Moment hierarchy for the spin-1 Heisenberg model on the ruby lattice with the short diagonals of its hexagons, J = (0.5, 1, 1)

Spins 1 sit on the infinite ruby lattice with the short diagonals of its hexagons. Its 2D cell has six sites (A1 to A6), and A2(1,0) is A2 shifted by (1,0) cells. Each cell's 18 bonds form three symmetry classes:
class 1, J₁ = 0.5: A1–A2(1,0), A1–A4(1,−1), A2–A4(0,−1), A3–A5(0,−1), A3–A6(1,−1), A5–A6(1,0) (making triangles)
class 2, J₂ = 1: A1–A3, A1–A5, A2–A3, A2–A6, A4–A5, A4–A6 (making hexagons)
class 3, J₃ = 1: A1–A2, A1–A4, A2–A4, A3–A5, A3–A6, A5–A6 (short diagonals, making triangles)
H = Σ J Sᵢ·Sⱼ counts each bond once, with ħ = 1. Bound the ground-state energy per site, e.

Bounds and proved ranges are rounded outwards (lower ends down, upper ends up), and a tiny safety margin can shift even round values. Gaps and percentages come from the printed numbers.

Let c₁, c₂, c₃ be the means of ⟨S·S⟩ over each class. Then e = 0.5 c₁ + c₂ + c₃. Adding angular momenta shows 3c₁ ≥ −3 on a triangle (A1, A2(1,0), A4(1,−1)), 2c₂ + c₃ ≥ −3 on a triangle (A1, A2, A3) and 3c₃ ≥ −3 on a triangle (A1, A2, A4). Multiplying by 1/6, 0.5 and 1/6 and summing gives e ≥ −2.5000.

Any state bounds e from above. These repeat a unit along the given cell vectors, perhaps with commuting or disjoint gates on top, so that interval arithmetic can evaluate them on the infinite lattice.
optimized unit | repeated by | e ≤
six unentangled spins | (1,0) (0,1) | −1.25 + 10⁻⁶
six spins with 18 commuting gates exp(−iθSᶻSᶻ), one a bond, in local axes | (1,0) (0,1) | −1.4796
one 6-site cluster | (1,0) (0,1) | −1.5341
one 6-site cluster joined by two 3-site gates | (1,0) (0,1) | −1.5696

The matrix ⟨P†Q⟩ over any list of operators is positive semidefinite in every state. A ground state averaged over symmetries keeps its energy, so entries can be equated under translations and 12 point operations, and many vanish or coincide by spin symmetries and time reversal. Optimizing over the remaining entries, or moments, is a semidefinite program, whose dual certificate is verified in interval arithmetic. The list is centred on A1, with 1 included, and reach is the sum of an operator's sites' distances from the centre, in bonds. For example, with A1, A2(1,0), A3 as sites 0 to 2, the matrix's real part, summed over components, includes
P \ Q | S₀ | S₁ | S₂ | iS₀×S₁ | iS₀×S₂
S₀ | 2 | c₁ | c₂ | −c₁ | −c₂
S₁ | c₁ | 2 | ⟨S₁·S₂⟩ | c₁ | 0
S₂ | c₂ | ⟨S₁·S₂⟩ | 2 | 0 | c₂
iS₀×S₁ | −c₁ | c₁ | 0 | 4 − c₁ − ⟨(S₀·S₁)²⟩ | 2⟨S₁·S₂⟩ − Re⟨(S₀·S₁)(S₀·S₂)⟩
iS₀×S₂ | −c₂ | 0 | c₂ | 2⟨S₁·S₂⟩ − Re⟨(S₀·S₁)(S₀·S₂)⟩ | 4 − c₂ − ⟨(S₀·S₂)²⟩

rung | operators added (how many) | moments | e ≥ | relative gap to −1.5696 | uncertified c₁, c₂, c₃ | seconds
1 | Sᵢ to reach 1 (7) | 8 | −2.5001 | 59% | −1.00, −1.00, −1.00 | <0.1
2 | Sᵢ to reach 3 (47) | 58 | −2.5001 | 59% | −1.00, −1.00, −1.00 | <0.1
3 | Sᵢ·Sⱼ on bonds to reach 4 (46) | 201 | −2.5001 | 59% | −1.00, −1.00, −1.00 | <0.1
4 | Sᵢ×Sⱼ on bonds to reach 3 (31) | 361 | −1.7502 | 12% | −0.62, −0.72, −0.72 | 0.1
5 | rank-2 SᵢSⱼ on bonds to reach 3 (31) | 361 | −1.7502 | 12% | −0.62, −0.72, −0.72 | 0.1
6 | products of spins two steps apart to reach 2 (75) | 964 | −1.7067 | 8.7% | −0.59, −0.71, −0.70 | 0.5
7 | three-spin products to reach 2 (60) | 1372 | −1.6996 | 8.3% | −0.58, −0.71, −0.70 | 0.9
8 | Sᵢ to reach 4 (81); Sᵢ·Sⱼ on bonds to reach 5 (86); Sᵢ×Sⱼ on bonds to reach 4 (46); rank-2 SᵢSⱼ on bonds to reach 4 (46); three-spin products to reach 3 (156) | 4391 | −1.6852 | 7.4% | −0.55, −0.71, −0.70 | 19
Rank 2 is the symmetric traceless part of the tensor product, and pairs two steps apart get all three products. Three-spin products live on connected triples, as Sᵢ(Sⱼ·Sₖ) and Sᵢ·(Sⱼ×Sₖ).

Starting from rung 7's −1.6996, each group of operators is either dropped or extended by one shell, and the extensions' gains were used to choose rung 8:
operators | e ≥ if dropped | next reach (how many) | moments | e ≥ if extended
Sᵢ | −1.7512 | 4 (81) | 2024 | −1.6968
Sᵢ·Sⱼ on bonds | −1.7134 | 5 (86) | 1697 | −1.6994
Sᵢ×Sⱼ on bonds | −1.7454 | 4 (46) | 1627 | −1.6992
rank-2 SᵢSⱼ on bonds | −1.6996 | 4 (46) | 1627 | −1.6996
products of spins two steps apart | −1.7158 | 3 (165) | 2173 | −1.6964
three-spin products | −1.7067 | 3 (156) | 3069 | −1.6879
Dropping Sᵢ costs most, 0.0516 or 40% of that rung's gap. Of the extensions that were run, that of three-spin products gains most, 0.0117 or 9.0% of that rung's gap.

Rung 8 raises the −2.5000 worked out above to −1.6852, with a separate certificate that isn't printed. So −1.6852 ≤ e ≤ −1.5696, which is 0.3196 to 0.4352 below the unentangled state's −1.25. Minimizing and maximizing a mean under rung 7 and e ≤ −1.5696 bounds it too.
symmetry-averaged mean | rung 8, uncertified | best trial state | proved range
c₁ | −0.553 | −0.419 | −0.801 to −0.146
c₂ | −0.706 | −0.682 | −0.929 to −0.425
c₃ | −0.702 | −0.678 | −0.877 to −0.357
S·S on A1–A6(1,0) (2 steps) | 0.340 | not run | −0.247 to 0.959
S·S on A1–A3(1,0) (2 steps) | 0.124 | not run | −0.549 to 0.558
S·S on A1–A6(2,−1) (3 steps) | −0.215 | not run | ≥ −1.385
S·S on A1–A1(0,1) (3 steps) | −0.241 | not run | not run
S·S on A1–A3(1,1) (4 steps) | 0.028 | not run | not run

At other values of the spin S, rung 7 and a state with commuting gates, its repeating unit and angles chosen afresh for each row, give these bounds, beside the rung's uncertified means, all divided by S²:
S | e/S² ≥ | e/S² ≤ | relative gap | c₁ | c₂ | c₃ | S·S on A1–A6(1,0)
1/2 | −2.1619 | −1.7100 | 26% | −0.60 | −0.93 | −0.93 | 0.29
3/2 | −1.5454 | −1.4027 | 10% | −0.56 | −0.63 | −0.63 | 0.36
2 | −1.4694 | −1.3643 | 7.7% | −0.54 | −0.60 | −0.60 | 0.37
5/2 | −1.4244 | −1.3413 | 6.2% | −0.53 | −0.58 | −0.58 | 0.38
3 | −1.3945 | −1.3260 | 5.2% | −0.53 | −0.57 | −0.56 | 0.38